The best shape of cluster for the spinless t–V model on the frustrated diamond chain at n = 1/2

Spinless fermions move on an infinite one-dimensional lattice with sites A, B and C in each cell. Each cell's bonds, with the far end's cell offset in brackets, are of two types:
  α (sides): A–B, A–C, B–A(1), C–A(1), with t = 1, V = 1.5
  β (short diagonals): B–C, with t = −0.5, V = 0.75
Coordination numbers are 4 for A, and 3 for B and C.

  H = Σ_bonds [−t T_ij + V q_i q_j],

with T_ij = c†_i c_j + h.c. and q_i = n_i − ½. There are n = 1/2 fermions per site, or 3/2 per cell, and e is the ground-state energy per site.

Which of these clusters of eight sites gives the highest lower bound on e? Sites are named by position, so B1 is site B of cell 1.
  (a) B0 C0 A1 B1 A2 B2 A3 B3
  (b) A0 B0 C0 A1 B1 A2 B2 A3
  (c) B0 A1 B1 C1 A2 B2 A3 B3
  (d) A0 B0 A1 B1 C1 A2 B2 A3
  (e) A0 B0 C0 A1 B1 A2 B2 C2
  (f) A0 B0 A1 B1 C1 A2 B2 C2
  (g) B0 C0 A1 B1 C1 A2 B2 C2
  (h) A0 B0 C0 A1 B1 C1 A2 B2

Bounds are rounded outwards (lower ones down, upper ones up). Gaps come from the printed numbers.

Averaging a ground state over the lattice's symmetries keeps its energy and gives equivalent terms equal means. The equivalent sites are B ~ C. So if a cluster operator h has the same total coefficient, for each type of term, as one cell of H − μ Σ q_i, then 3e = ⟨h⟩, which is at least the lowest level λ of h over all sectors of particle number. Each bound has its own best μ, and a cluster's means refer to a mixture of the lowest states of h with the right density. A cell has four α bonds and one β bond, so with the sites numbered as listed, equal weights are:
cluster | bonds | shape | weight of a bond (α, β) | of a site (A, B)
(a) | α 13 23 34 45 56 67 78, β 12 | triangle, five dangling sites | 4/7, 1 | 1/3, 2/5
(b) | α 12 13 24 34 45 56 67 78, β 23 | two triangles, four dangling sites | 1/2, 1 | 1/4, 1/2
(c) | α 12 23 24 35 45 56 67 78, β 34 | two triangles, four dangling sites | 1/2, 1 | 1/3, 2/5
(d) | α 12 23 34 35 46 56 67 78, β 45 | two triangles, four dangling sites | 1/2, 1 | 1/4, 1/2
(e) | α 12 13 24 34 45 56 67 68, β 23 78 | three triangles | 1/2, 1/2 | 1/3, 2/5
(f) | α 12 23 34 35 46 56 67 68, β 45 78 | three triangles, two dangling sites | 1/2, 1/2 | 1/3, 2/5
(g) | α 13 23 34 35 46 56 67 68, β 12 45 78 | four triangles | 1/2, 1/3 | 1/2, 1/3
(h) | α 12 13 24 34 45 46 57 67 78, β 23 56 | four triangles, one dangling site | 4/9, 1/2 | 1/3, 2/5

Upper bounds come from trial states. Uncorrelated sites, filled at random, have energy 0. A Hartree–Fock state in a quadrupled cell (densities that differ by up to 0.62 on equivalent sites) gives e ≤ −0.7497. Matrix-product states of bond dimension 16 and 100 give e ≤ −0.7557 and −0.7671. Large domains of trial states with densities 1/3 and 2/3 give e ≤ −0.7890. A gap is the distance from a lower bound to −0.7890, relative to the energy 0.7890 gained over the uncorrelated sites.

Each bound is at its best μ. N lists the particle numbers in one optimal mixture, with uncertified probabilities.
cluster | equal weights | optimized weights | gap | N | seconds
(a) | −1.1922 | −0.9904 | 26% | 2 (0.093), 3 (0.284), 4 (0.140), 5 (0.482), others (0.001) | 0.3
(b) | −1.0512 | −0.9130 | 16% | 3 (0.093), 4 (0.811), 5 (0.089), 6 (0.005), others (0.002) | 0.4
(c) | −1.0805 | −0.8928 | 13% | 3 (0.448), 4 (0.106), 5 (0.446) | 0.3
(d) | −1.0494 | −0.8923 | 13% | 3 (0.12), 4 (0.77), 5 (0.11) | 0.2
(e) | −0.9660 | −0.9107 | 15% | 3 (0.34), 4 (0.32), 5 (0.34) | 0.3
(f) | −0.9516 | −0.8461 | 7.2% | 2 (0.04), 3 (0.34), 4 (0.20), 5 (0.42) | 0.3
(g) | −0.8667 | −0.8355 | 5.9% | 2 (0.30), 3 (0.05), 5 (0.65) | 0.2
(h) | −0.8887 | −0.8351 | 5.8% | 2 (0.01), 3 (0.40), 4 (0.16), 5 (0.43) | 0.2

Cluster (h) is best after optimization, while with equal weights (g) is best. Reweighting helps (a) most, by 0.2018.

The weights of (a), at μ = −0.28, round to
  h = −2.7(T_13 + T_23)/2 − 1.3 T_34 + 0.5 T_12 + 4.82(q_1 q_3 + q_2 q_3)/2 + 1.18 q_3 q_4 + 0.75 q_1 q_2 + 0.28 q_3 + 0.96(q_1 + q_2)/2 − 0.4 q_4.
With 0, 1, 2, … fermions the lowest levels are about 1.27, −2.973, −2.973, −2.973, −2.973, −2.973, −2.973, −2.968, 2.11. The proved minimum gives e ≥ −2.9735/3 ≥ −0.9912. A separate certificate, not shown, has less rounded coefficients, and its own minimum over all particle numbers gives −0.9904.

For (h), at μ = −0.41, h is the sum over rows of the coefficient times the average of the operators.
operators | equal share | mean at equal shares (uncertified) | optimized coefficient, rounded
T_ij on α bonds, total −4:
  T_12, T_13 | 2/9 | 0.60 | −0.43
  T_24, T_34 | 2/9 | 0.29 | −1.28
  T_45, T_46 | 2/9 | 0.47 | −1.5
  T_57, T_67 | 2/9 | 0.37 | −0.7
  T_78 | 1/9 | 0.71 | −0.09
T_ij on β bonds, total 0.5:
  T_23 | 1/2 | −0.11 | 0.16
  T_56 | 1/2 | −0.10 | 0.34
q_i q_j on α bonds, total 6:
  q_1 q_2, q_1 q_3 | 2/9 | −0.15 | 0.07
  q_2 q_4, q_3 q_4 | 2/9 | −0.11 | 2.68
  q_4 q_5, q_4 q_6 | 2/9 | −0.15 | 2.51
  q_5 q_7, q_6 q_7 | 2/9 | −0.11 | 0.59
  q_7 q_8 | 1/9 | −0.19 | 0.15
q_i q_j on β bonds, total 0.75:
  q_2 q_3 | 1/2 | 0.06 | 0.43
  q_5 q_6 | 1/2 | 0.09 | 0.32
q_i on A, total 0.41:
  q_1 | 1/3 | 0.10 | 0.12
  q_4 | 1/3 | 0.06 | 0.17
  q_7 | 1/3 | 0.04 | 0.12
q_i on B and C, total 0.82:
  q_2, q_3 | 2/5 | −0.04 | 0.44
  q_5, q_6 | 2/5 | −0.03 | 0.36
  q_8 | 1/5 | −0.03 | 0.02
The levels are about 1.07, −2.09, −2.506, −2.506, −2.506, −2.504, −2.24, −1.34, 2.30. The proved minimum gives e ≥ −2.5060/3 ≥ −0.8354. A separate certificate with less rounded coefficients gives −0.8351. Equal weights let ⟨T_78⟩ exceed ⟨T_24⟩ by 0.42, and the optimum brings both to about 0.43.

The gap 0.0461 of (h) splits among the terms of H by the difference of their uncertified means:
term | coefficient per site | mean in the bound | in the best trial state | part of the gap
T_ij on α bonds | −4/3 | 0.4270 | 0.3934 | 0.045
T_ij on β bonds | 1/6 | −0.2063 | −0.0505 | 0.026
q_i q_j on α bonds | 2 | −0.1225 | −0.1445 | −0.044
q_i q_j on β bonds | 0.25 | 0.0546 | 0.1314 | 0.019

Two shapes can share H, each adding its own λ. Pairing (h) with (g) gives −0.8334, and pairing it with (a), (b), (c), (d), (e) or (f) gains nothing at this precision.

Result: −0.8334 ≤ e ≤ −0.7890, a gap of 5.6%. The lower bound comes from pairing (h) with (g), by a separate certificate that is not shown. The best single-domain mean-field energy found, −0.7497, is too high by 0.0393 to 0.0837.

With V set to zero, the optimized bounds become (a) −0.7999, (b) −0.7030, (c) −0.6967, (d) −0.6966, (e) −0.7030, (f) −0.6709, (g) −0.6658 and (h) −0.6571, so the lead is unchanged.